Checking a proposed bound for the Ising model in a tilted field on a triangle with a tail

Each site has a spin ½ with Pauli matrices X, Y, Z, and a string is a product of these. A bound on the lowest eigenvalue E₀ is claimed by adding the numbered lines. Is the proof sound, and is the claim true?
  (a) H = Z₁Z₂ − 3Z₁Z₃ − 3Z₂Z₃ − 3Z₃Z₄ − 4X₁ − 4X₂ − 2X₃ − 2X₄ − Z₁ − Z₂ − Z₃ − Z₄
    (1) Z₁Z₂ − 3Z₁Z₃ − 3Z₂Z₃ ≥ −5, as the strings commute, and their product keeps the three terms from all being negative
    (2) −4X₁ − Z₁ ≥ −√17, as these anticommute
    (3) −4X₂ − Z₂ ≥ −√17, as these anticommute
    (4) −2X₃ − Z₃ ≥ −√5, as these anticommute
    (5) −2X₄ − Z₄ − 3Z₃Z₄ ≥ −√14, as these anticommute
    Claim: E₀ ≥ −5 − √5 − √14 − 2√17
  (b) H = −4Z₁Z₂ − 3Z₁Z₃ − 3Z₂Z₃ − Z₃Z₄ − 2X₁ − 2X₂ − 2X₃ − 2X₄ − 2Z₁ − 2Z₂ − Z₃ − Z₄
    (1) −3Z₂Z₃ − 2Z₂ − Z₃ ≥ −4, as one term is frustrated
    (2) −2X₁ − 2Z₁ ≥ −2√2, as these anticommute
    (3) −2X₂ − 4Z₁Z₂ ≥ −2√5, as these anticommute
    (4) −2X₃ − 3Z₁Z₃ ≥ −√13, as these anticommute
    (5) −2X₄ − Z₄ ≥ −√5, as these anticommute
    (6) −Z₃Z₄ ≥ −1
    Claim: E₀ ≥ −5 − 2√2 − 3√5 − √13
  (c) H = −4Z₁Z₂ − Z₁Z₃ − Z₂Z₃ − 2Z₃Z₄ − 5X₁ − 5X₂ − 2X₃ − 2X₄ − Z₁ − Z₂ − Z₃ − 2Z₄
    (1) −X₁ − Z₁ ≥ −√2, as these anticommute
    (2) −5X₂ − 4Z₁Z₂ ≥ −√41, as these anticommute
    (3) −Z₂ ≥ −1
    (4) −2X₃ − 2Z₃Z₄ ≥ −2√2, as these anticommute
    (5) −Z₃ ≥ −1
    (6) −Z₁Z₃ ≥ −1
    (7) −Z₂Z₃ ≥ −1
    (8) −2X₄ − 2Z₄ ≥ −2√2, as these anticommute
    Claim: E₀ ≥ −4 − 5√2 − √41

Proved bounds are rounded outwards (lower ones down, upper ones up). Percentages come from the rounded numbers as printed.

(a) Line by line:
(1) (Z₁Z₂)(−Z₁Z₃) = −Z₂Z₃, so when the first two terms are negative the third is positive. The cheapest term to give up leaves −5.
(2) (−4X₁ − Z₁)² = 17, so the minimum is −√17.
(3) (−4X₂ − Z₂)² = 17, so the minimum is −√17.
(4) (−2X₃ − Z₃)² = 5, so the minimum is −√5.
(5) Z₄ and Z₃Z₄ commute, and leave the cross term 2(−Z₄)(−3Z₃Z₄) = 6Z₃. The square is 14 + 6Z₃, so the minimum is −2√5, not −√14.
The left sides add up to H. With line (5) corrected, the argument proves only E₀ ≥ −5 − √17 − √17 − √5 − 2√5 = −5 − 3√5 − 2√17 ≥ −19.9545, against the claimed −5 − √5 − √14 − 2√17 ≈ −19.2239.

For an upper bound, take these blocks side by side (unnormalized, with Z = 1 on ↑):
  2|↑⟩ + |↓⟩ on site 1, with ⟨X₁⟩ = 4/5, ⟨Z₁⟩ = 3/5
  2|↑⟩ + |↓⟩ on site 2, with ⟨X₂⟩ = 4/5, ⟨Z₂⟩ = 3/5
  7|↑⟩ + |↓⟩ on site 3, with ⟨X₃⟩ = 7/25, ⟨Z₃⟩ = 24/25
  4|↑⟩ + |↓⟩ on site 4, with ⟨X₄⟩ = 8/17, ⟨Z₄⟩ = 15/17
A term's mean is the product of its parts' means in the blocks. This gives ⟨H⟩ = (3/5)·(3/5) − 3·(3/5)·(24/25) − 3·(3/5)·(24/25) − 3·(24/25)·(15/17) − 4·(4/5) − 4·(4/5) − 2·(7/25) − 2·(8/17) − 3/5 − 3/5 − 24/25 − 15/17 ≤ −16.5807. That does not contradict the claim.

On any set of mutually anticommuting strings P, Σ⟨P⟩² ≤ 1, because the operator Σ⟨P⟩P has the mean Σ⟨P⟩² and squares to that same number. These inequalities can be added with weights. The weighted sets
  2 × {X₁, Z₁}
  2 × {X₂, Z₂}
  1 × {Z₁Z₂, X₁}
  1 × {Z₁Z₂, X₂}
  2 × {X₃, Z₃}
  6 × {Z₁Z₃, X₁}
  6 × {Z₂Z₃, X₂}
  2 × {X₄, Z₄}
  3 × {Z₃Z₄, X₃}
  3 × {Z₃Z₄, X₄}
add up to 2⟨Z₁Z₂⟩² + 6⟨Z₁Z₃⟩² + 6⟨Z₂Z₃⟩² + 6⟨Z₃Z₄⟩² + 9⟨X₁⟩² + 9⟨X₂⟩² + 5⟨X₃⟩² + 5⟨X₄⟩² + 2⟨Z₁⟩² + 2⟨Z₂⟩² + 2⟨Z₃⟩² + 2⟨Z₄⟩² ≤ 28. By Cauchy–Schwarz, with each squared coupling divided by its coefficient in that sum,
  ⟨H⟩² ≤ 28·(1/2 + 9/6 + 9/6 + 9/6 + 16/9 + 16/9 + 4/5 + 4/5 + 1/2 + 1/2 + 1/2 + 1/2) = 15316/45,
so E₀ ≥ −18.4488. The claim is true, though its proof was not sound.

Hence −18.4488 ≤ E₀ ≤ −16.5807, a gap of 11% of the trial energy's depth below the spectrum's mean (at 0). Numerically (uncertified) E₀ ≈ −16.6761, so the lower bound has 95% of the slack.

(b) Line by line:
(1) (−Z₂Z₃)(−Z₂) = Z₃, so when the first two terms are negative the third is negative too. The least value is −6, not −4.
(2) (−2X₁ − 2Z₁)² = 8, so the minimum is −2√2.
(3) (−2X₂ − 4Z₁Z₂)² = 20, so the minimum is −2√5.
(4) (−2X₃ − 3Z₁Z₃)² = 13, so the minimum is −√13.
(5) (−2X₄ − Z₄)² = 5, so the minimum is −√5.
(6) (−Z₃Z₄)² = 1, so the minimum is −1.
The left sides add up to H. With line (1) corrected, the argument proves only E₀ ≥ −6 − 2√2 − 2√5 − √13 − √5 − 1 = −7 − 2√2 − 3√5 − √13 ≥ −20.1422, against the claimed −5 − 2√2 − 3√5 − √13 ≈ −18.1422.

For an upper bound, take these blocks side by side:
  7|↑⟩ + |↓⟩ on site 1, with ⟨X₁⟩ = 7/25, ⟨Z₁⟩ = 24/25
  7|↑↑⟩ + |↑↓⟩ + |↓↑⟩ on sites 2 and 3, with ⟨X₂⟩ = ⟨X₃⟩ = 14/51, ⟨Z₂⟩ = ⟨Z₃⟩ = 49/51, ⟨Z₂Z₃⟩ = 47/51
  2|↑⟩ + |↓⟩ on site 4, with ⟨X₄⟩ = 4/5, ⟨Z₄⟩ = 3/5
This gives ⟨H⟩ = −4·(24/25)·(49/51) − 3·(24/25)·(49/51) − 3·(47/51) − (49/51)·(3/5) − 2·(7/25) − 2·(14/51) − 2·(14/51) − 2·(4/5) − 2·(24/25) − 2·(49/51) − 49/51 − 3/5 ≤ −18.4580. That is below the claimed bound, so the claim is false.

Hence −20.1422 ≤ E₀ ≤ −18.4580, a gap of 9.1% of the trial energy's depth below the spectrum's mean (at 0). Numerically E₀ ≈ −18.5371, so the lower bound has 95% of the slack.

(c) Line by line:
(1) (−X₁ − Z₁)² = 2, so the minimum is −√2.
(2) (−5X₂ − 4Z₁Z₂)² = 41, so the minimum is −√41.
(3) (−Z₂)² = 1, so the minimum is −1.
(4) (−2X₃ − 2Z₃Z₄)² = 8, so the minimum is −2√2.
(5) (−Z₃)² = 1, so the minimum is −1.
(6) (−Z₁Z₃)² = 1, so the minimum is −1.
(7) (−Z₂Z₃)² = 1, so the minimum is −1.
(8) (−2X₄ − 2Z₄)² = 8, so the minimum is −2√2.
The left sides add up to H − (−4X₁), not to H. With the missing term bounded by its size, the argument proves only E₀ ≥ −√2 − √41 − 1 − 2√2 − 1 − 1 − 1 − 2√2 − 4 = −8 − 5√2 − √41 ≥ −21.4742, against the claimed −4 − 5√2 − √41 ≈ −17.4742.

For an upper bound, take these blocks side by side:
  5|↑↑⟩ + 2|↑↓⟩ + 2|↓↑⟩ + 2|↓↓⟩ on sites 1 and 2, with ⟨X₁⟩ = ⟨X₂⟩ = 28/37, ⟨Z₁⟩ = ⟨Z₂⟩ = ⟨Z₁Z₂⟩ = 21/37
  7|↑↑⟩ + 2|↑↓⟩ + 2|↓↑⟩ + |↓↓⟩ on sites 3 and 4, with ⟨X₃⟩ = ⟨X₄⟩ = 16/29, ⟨Z₃⟩ = ⟨Z₄⟩ = 24/29, ⟨Z₃Z₄⟩ = 21/29
This gives ⟨H⟩ = −4·(21/37) − (21/37)·(24/29) − (21/37)·(24/29) − 2·(21/29) − 5·(28/37) − 5·(28/37) − 2·(16/29) − 2·(16/29) − 21/37 − 21/37 − 24/29 − 2·(24/29) ≤ −18.0503. That is below the claimed bound, so the claim is false.

Hence −21.4742 ≤ E₀ ≤ −18.0503, a gap of 19% of the trial energy's depth below the spectrum's mean (at 0). Numerically E₀ ≈ −18.1464, so the lower bound has 97% of the slack.